An electron in a tetragonal nanocrystal with 16 facets

In nm, the crystal is cut out by x + y + z ≤ 6 and x + 2z ≤ 9, with their images under all sign changes and the exchange of x and y. Bound the lowest eigenvalue λ of the continuum −∇² with hard walls, and the confinement energy 38.1λ/m meV for an effective mass of m = 0.067 electron masses.

Bounds are rounded outwards (lower ones down, upper ones up). Gaps, percentages and energies in meV come from the printed bounds.

facet | copies | corners | area | distance from (0, 0, 0) | copies×area/distance
x + y + z = 6 | 8 | (6, 0, 0), (0, 6, 0), (0, 3, 3), (1, 1, 4), (3, 0, 3) | 15√3 | 2√3 | 60
x + 2z = 9 | 8 | (1, −1, 4), (3, 0, 3), (1, 1, 4), (0, 0, 9/2) | 3√5/2 | 9√5/5 | 20/3

The volume is 240 + 36 = 276, and a ball of that volume has a lower level (Faber–Krahn), so λ ≥ 0.6049. A trial state that is constant on scaled copies of the surface gives λ ≤ π²Σ(area/distance)/(3×volume) ≈ π²×66.667/(3×276.00), at most 0.7947.

The section at height z or −z has the area S = 72 − 24z + 2z² for 0 ≤ z ≤ 3, 36 − 2z² for 3 ≤ z ≤ 4 and 324 − 144z + 16z² for 4 ≤ z ≤ 9/2. By Faber–Krahn in the plane it costs at least V = (2.4048255…)²π/S, so the lowest level of −f″ + Vf is a lower bound. With each slab's least V, integrate −f″ + Vf = 0.54f downwards from f(9/2) = 0:

down to z | largest S | V ≥ | −f′/f
4.25 | 1.000 | 18.1 | 5.37
4 | 4.000 | 4.54 | 2.81
3.75 | 7.875 | 2.30 | 1.93
3.5 | 11.50 | 1.57 | 1.48
3.25 | 14.88 | 1.22 | 1.21
3 | 18.00 | 1.00 | 1.02
2.75 | 21.125 | 0.860 | 0.876
2.5 | 24.50 | 0.741 | 0.760
2.25 | 28.13 | 0.645 | 0.661
2 | 32.00 | 0.567 | 0.573
1.75 | 36.13 | 0.502 | 0.493
1.5 | 40.50 | 0.448 | 0.418
1.25 | 45.13 | 0.402 | 0.347
1 | 50.00 | 0.363 | 0.278
0.75 | 55.13 | 0.329 | 0.211
0.5 | 60.50 | 0.300 | 0.143
0.25 | 66.13 | 0.274 | 0.073
0 | 72.00 | 0.252 | 0.00094

With no node and f still growing at the middle, λ ≥ 0.54. Among states even under x → −x, y → −y and z → −z, Liu's Crouzeix–Raviart bound (10688 faces) puts the first two levels above 0.628 and 1.67. Given the second, Lehmann–Goerisch turns each Ritz upper bound into a lower one, here with polynomials on 40 tetrahedra:

degree | functions | lower | upper | gap/upper | time
2 | 61 | 0.655 | 0.670 | 2.2% | 20 ms
3 | 196 | 0.66075 | 0.66115 | 0.061% | 30 ms
4 | 454 | 0.660890 | 0.660979 | 0.013% | 60 ms
6 | 1499 | 0.660929 | 0.660944 | 0.0023% | 0.3 s

With 0.660929 ≤ λ ≤ 0.660944, the energy is 375.841 to 375.851 meV, of which Faber–Krahn proves 92% and the slices 82%. The lowest level that is odd under x → −x lies in [1.32028, 1.32045], by the same method, so it is 374.93 to 375.05 meV higher. The lowest level that is odd under z → −z lies in [1.35936, 1.36000], by the same method, so it is 397.15 to 397.54 meV higher.